Beyond T2 with three-electron density matrices: H₃SiCHO with Si–C at 2.8 Å, (6e, 6o)

The model geometry is Cs, with these bond lengths in Å: C–O 1.20; Si–C 1.93; C–H1 1.12; Si–H2, Si–H4 1.49; Si–H3 1.49. Angles: O–C–Si 123°, H3–Si–C 110°, H2–Si–C 108°, H1–C–Si 117°. Dihedrals: H2–Si–C–O 121°, H3–Si–C–O 0°, H1–C–Si–H3 180°. From there Si–C is set to 2.8 Å, the pieces moving rigidly. H is the Coulomb Hamiltonian of 6 electrons in the 6 natural orbitals of a ¹A′ CASSCF/cc-pVDZ solution, with 13 inner orbitals (11 a′, 2 a″) kept full. This finite model is defined by its integrals in double precision, and its lower bounds say nothing about the continuum.

Orbitals (Cs labels; main atomic weights):
1 (a′): σ(Si–H3); H3 1s 54%, Si 3p 32%
2 (a″): π(C–O); O 2p 64%, C 2p 36%
3 (a′): σ(Si–C); Si 3p 37%, C 2p 35%
4 (a′): σ*(Si–C); Si 3p 38%, C 2p 26%, C 2s 13%
5 (a″): π*(C–O); C 2p 62%, O 2p 36%
6 (a′): σ*(Si–H3); H3 1s 42%, Si 3p 38%

The determinant Φ with occupations |222000⟩ lies at −403.8758 hartree. E is H's lowest singlet eigenvalue, in millihartree (mEh) from there, and −E will be called the correlation energy. How much of the gap that the two-electron conditions leave do the four three-electron conditions close, and which of them matter?

Energy bounds are rounded outwards (lower ones down, upper ones up). The gaps and percentages that follow come from the printed numbers, and are rounded up where marked ≤.

⟨H⟩ is linear in the one- and two-electron density matrices (the moments), so its minimum under conditions that every state obeys is a lower bound, here certified in interval arithmetic. The minimizing moments are called the optimum. With annihilators a, occupations n = a†a and their total N, ⟨B†B⟩ ≥ 0 for any linear combination B of monomials aa (D), a†a† (Q) or a†a (G). For aaa (T1) or a†aa (T2), the three-electron terms cancel in ⟨B†B + BB†⟩ ≥ 0. The moments are spin-invariant, and obey the sum rules ⟨X(N − 6)⟩ = ⟨XS_z⟩ = 0 for X = 1 or a†a.

Full CI (95 ¹A′ functions) gives a state Ψ with the leading weights |222000⟩ 0.881, |220200⟩ 0.067, |202020⟩ 0.035, |022002⟩ 0.0076, |211110⟩ 0.0033, |200220⟩ 0.0028. Ψ proves E ≤ −90.1490 and is numerically exact, so a lower bound's gap to that is its own slack. With two-electron moments alone:
conditions | E ≥ | gap | gap over −E | seconds
DQG | −93.04 | 2.891 | 3.2% | 0.1
DQG+T1 | −90.557 | 0.408 | 0.45% | 0.3
DQG+T1+T2 | −90.1923 | 0.0433 | 0.048% | 0.7

T1 and T2 each ask only that a sum of two squares be positive. With three-electron moments as further unknowns, each square can be held positive alone: ⟨B†B⟩ ≥ 0 for B of type aaa (D3) and a†a†a† (Q3), which add up to T1, and a†aa (E3) and a†a†a (F3), which add up to T2. The sum rules, now also with X = a†a†aa, tie the 20 electron triples to the 15 pairs. The unknowns grow from 204 to 1,579, and the new conditions are matrices of these sizes, by spatial symmetry.
operators | a′ | a″
D3, Q3, spin 1/2 | 36 | 34
D3, Q3, spin 3/2 | 8 | 12
E3, F3, spin 1/2 | 112 | 104
E3, F3, spin 3/2 | 44 | 46

Each line below adds some of them to DQG+T1+T2. An eigenvalue is the least value of a condition's mean square over B with coefficients of norm 1, and the last column has those below −10⁻⁵ of the conditions left out, at the optimum found. That optimum is uncertified. Its three-electron moments do not enter ⟨H⟩ and need not be unique, so one violated inequality can sometimes be mended at no cost, even where the whole condition cannot.
added | E ≥ | gap over −E | share of the DQG+T1+T2 gap closed | seconds | eigenvalues
D3 and Q3 | −90.1895 | 0.045% | 6.5% | 6.6 | E3 −0.0012, F3 −0.0012
E3 | −90.1497 | 0.00078% | 98% | 9.2 | Q3 −0.00018, F3 −0.00020
F3 | −90.1500 | 0.0011% | 98% | 6.3 | D3 −0.00012, E3 −0.00013
E3 and F3 | −90.1492 | ≤ 0.00023% | 99.5% | 9.8 | –
all four | −90.1492 | ≤ 0.00023% | 99.5% | 9.9 | –

With D3 and Q3, the optimum violates F3, for example on orbitals 1 [σ(Si–H3)], 2 [π(C–O)] and 5 [π*(C–O)]. Take B₁ = a†₁↑a†₅↓a₂↓ and B₂ = a†₁↑a†₂↑a₅↑.
rounded mean of | Ψ | optimum
B₁†B₁ = (1−n₁↑)n₂↓(1−n₅↓) = n₂↓ − n₁↑n₂↓ − n₂↓n₅↓ + n₁↑n₂↓n₅↓ | 0.00965 | 0.00968
B₂†B₂ = (1−n₁↑)(1−n₂↑)n₅↑ | 0.00040 | 0.00025
B₁†B₂ = (1−n₁↑)a†₂↑a†₂↓a₅↓a₅↑ | −0.00192 | −0.00193
In the last column the cross term's size exceeds the Cauchy–Schwarz limit √(0.00968×0.00025) = 0.00156. For B = B₁ + 4B₂, ⟨B†B⟩ = 0.00968 + 16×0.00025 − 8×0.00193 = −0.00176, against 0.00069 in Ψ. T2 lets this pass, because the optimum's ⟨BB†⟩ is about 14, which makes up for it. Imposing this 2×2 block alone gains next to nothing.

The optima can be compared with Ψ. In this selection, n with no arrow counts both spins.
rounded mean of | Ψ | all four | DQG+T1+T2 | DQG
n₁ | 1.980 | 1.980 | 1.980 | 1.979
n₂ | 1.920 | 1.920 | 1.920 | 1.916
n₃ | 1.854 | 1.854 | 1.854 | 1.851
n₄ | 0.147 | 0.147 | 0.147 | 0.150
n₅ | 0.080 | 0.080 | 0.081 | 0.085
n₆ | 0.019 | 0.019 | 0.019 | 0.020
a†₄↑a†₄↓a₃↓a₃↑ | −0.256 | −0.256 | −0.256 | −0.258
a†₅↑a†₅↓a₂↓a₂↑ | −0.192 | −0.192 | −0.192 | −0.196
a†₆↑a†₆↓a₁↓a₁↑ | −0.092 | −0.092 | −0.092 | −0.093

So −90.1492 ≤ E ≤ −90.1490. The three-electron conditions close the gap to 0.0002 mEh, for 14 times the run time.